The Ising ferromagnet in a field on a three-dimensional net with coordination 3, 5 and 6, from its Lee–Yang zeros

The infinite net has sites A, B and C in each cell (r₁,r₂,r₃). The bonds are A–A(0,1,0), A–B, A–B(0,−1,0), A–C(0,0,−1), B–B(0,1,0), B–C, B–C(1,0,0) and their translates, where a bare letter means cell 0. Relative to all spins up, each bond of unlike spins has weight u = e^(−2βJ) = 2/3, and each down spin z = e^(−2βh) = 1/2. Bound p = lim (ln Z)/N per site.

Bounds are rounded outwards (lower ones down, upper ones up), and the table's gaps come from the printed numbers.

By Lee and Yang all zeros lie at z = e^(iθ), so p is the mean of g(x) = ½ ln(1/4 + (1/2)x) over x = 2 − 2cos θ in [0, 4], and g's derivatives alternate in sign. The cluster expansion p = Σ bₖzᵏ gives cₖ = ⟨cos kθ⟩ = −k bₖ, and then ⟨x⟩ = 2 − 2c₁, ⟨x²⟩ = 6 − 8c₁ + 2c₂, and so on.

A cell has one site of coordination 3, one site of coordination 5 and one site of coordination 6, seven bonds, two triangles and two four-rings. Expanding the density of down spins on Weitz's tree of self-avoiding walks gives, per cell of three sites:
3b₁ = u³ + u⁵ + u⁶, so c₁ = −376/2187
3b₂ = (1/2)u⁶ + 2u⁷ − (1/2)u¹⁰ − 2u¹¹ − (3/2)u¹², so c₂ ≈ −0.07840
3b₃ = u⁸ + (4/3)u⁹ + 5u¹⁰ + 3u¹¹ − 11u¹² − 11u¹³ + (4/3)u¹⁵ + 2u¹⁶ + 6u¹⁷ + (10/3)u¹⁸, so c₃ ≈ −0.06823
3b₄ = u¹⁰ + 10u¹¹ + (53/4)u¹² − 14u¹³ − 21u¹⁴ − 20u¹⁵ − 44u¹⁶ + 4u¹⁷ + 78u¹⁸ + 46u¹⁹ − (37/4)u²⁰ − 6u²¹ − 10u²² − 20u²³ − (35/4)u²⁴, so c₄ ≈ −0.06468
3b₅ = 8u¹² + 29u¹³ + 3u¹⁴ − (69/5)u¹⁵ − 43u¹⁶ − 201u¹⁷ − 100u¹⁸ + 206u¹⁹ + 198u²⁰ + 202u²¹ + 239u²² − 169u²³ − 444u²⁴ − (759/5)u²⁵ + 65u²⁶ + 29u²⁷ + 49u²⁸ + 70u²⁹ + (126/5)u³⁰, so c₅ ≈ −0.05540
The next cₖ are about −0.0453, −0.0331, −0.0231, −0.0145.

For k = 0, 1, …, the moments mₖ = ⟨xᵏ⟩ begin 1, 5126/2187, 1278754/177147, then about 24.3534, 85.8276, 310.351. The means of (4 − x)xᵏ begin 3622/2187, 382070/177147, then about 4.52099, 11.5861, 32.9597. These means, and the rules and series below, use the unrounded cₖ.

A Gauss, Radau or Lobatto rule replaces the spectrum by a few weighted nodes with the same moments up to order K, fixing none, one or both ends of x's range as nodes. The others are the roots of a polynomial that is orthogonal under the weight which vanishes at those ends. The rule integrates a Hermite interpolant of g, whose remainder has one sign, so rules with a node at 0 give lower bounds and the others upper bounds.
K = 1: Lobatto gives 0.4140 g(0) + 0.5860 g(4) ≈ −0.2870 + 0.2376, so p ≥ −0.050.
   Gauss gives g(2.344), so p ≤ 0.177.
K = 2: Radau gives 0.23896 g(0) + 0.7610 g(3.080) ≈ −0.1656 + 0.2215, so p ≥ 0.055.
   Radau gives 0.6139 g(1.302) + 0.3861 g(4) ≈ −0.032 + 0.157, so p ≤ 0.125.
K = 3: Lobatto gives 0.1568 g(0) + 0.54045 g(2.096) + 0.30275 g(4) ≈ −0.109 + 0.070 + 0.123, so p ≥ 0.084.
   Gauss, from the roots of x² − 4.3097x + 2.8827, gives 0.4288 g(0.8279) + 0.5712 g(3.482) ≈ −0.088 + 0.197, so p ≤ 0.109.
K = 4: Radau, from the roots of x² − 5.10187x + 5.32242, gives 0.10954 g(0) + 0.41200 g(1.4624) + 0.47846 g(3.6394) ≈ −0.07593 − 0.00391 + 0.17402, so p ≥ 0.0941.
   Radau, from the roots of x² − 3.32815x + 1.60441, gives 0.32375 g(0.58485) + 0.43804 g(2.7433) + 0.23821 g(4) ≈ −0.0990 + 0.1059 + 0.0966, so p ≤ 0.1035.

Gaps are relative to the last row's midpoint, p ≈ 0.100.
K | p ≥ | p ≤ | gap/p
5 | 0.0977 | 0.1015 | 3.8%
6 | 0.0991 | 0.1007 | 1.6%
7 | 0.09972 | 0.10036 | 0.64%
8 | 0.09995 | 0.10023 | 0.28%
9 | 0.10005 | 0.10018 | 0.13%
These rules and 9 exact moments took 3 s. Up to K = 1 the lower rules don't beat the trivial p ≥ 0. The cluster expansion begins with about 0.085963 + 0.0097998 + 0.0028427 + 0.0010106 ≈ 0.09962. Over a range of z, K = 8 gives:
z | p ≥ | p ≤
1/10 | 0.017608 | 0.017609
1/4 | 0.045862 | 0.045863
1/2 | 0.09995 | 0.10023
3/4 | 0.1649 | 0.1726
9/10 | 0.198 | 0.232

The magnetization is M = ⟨(3/4)/(1/4 + (1/2)x)⟩. That function's derivatives have the opposite signs, so the K = 9 rules swap sides and give 0.7573 ≤ M ≤ 0.7596. Using only |cₖ| ≤ 1 beyond order 9 would leave a gap of 0.00036 in p, 2.8 times the one in the row K = 9.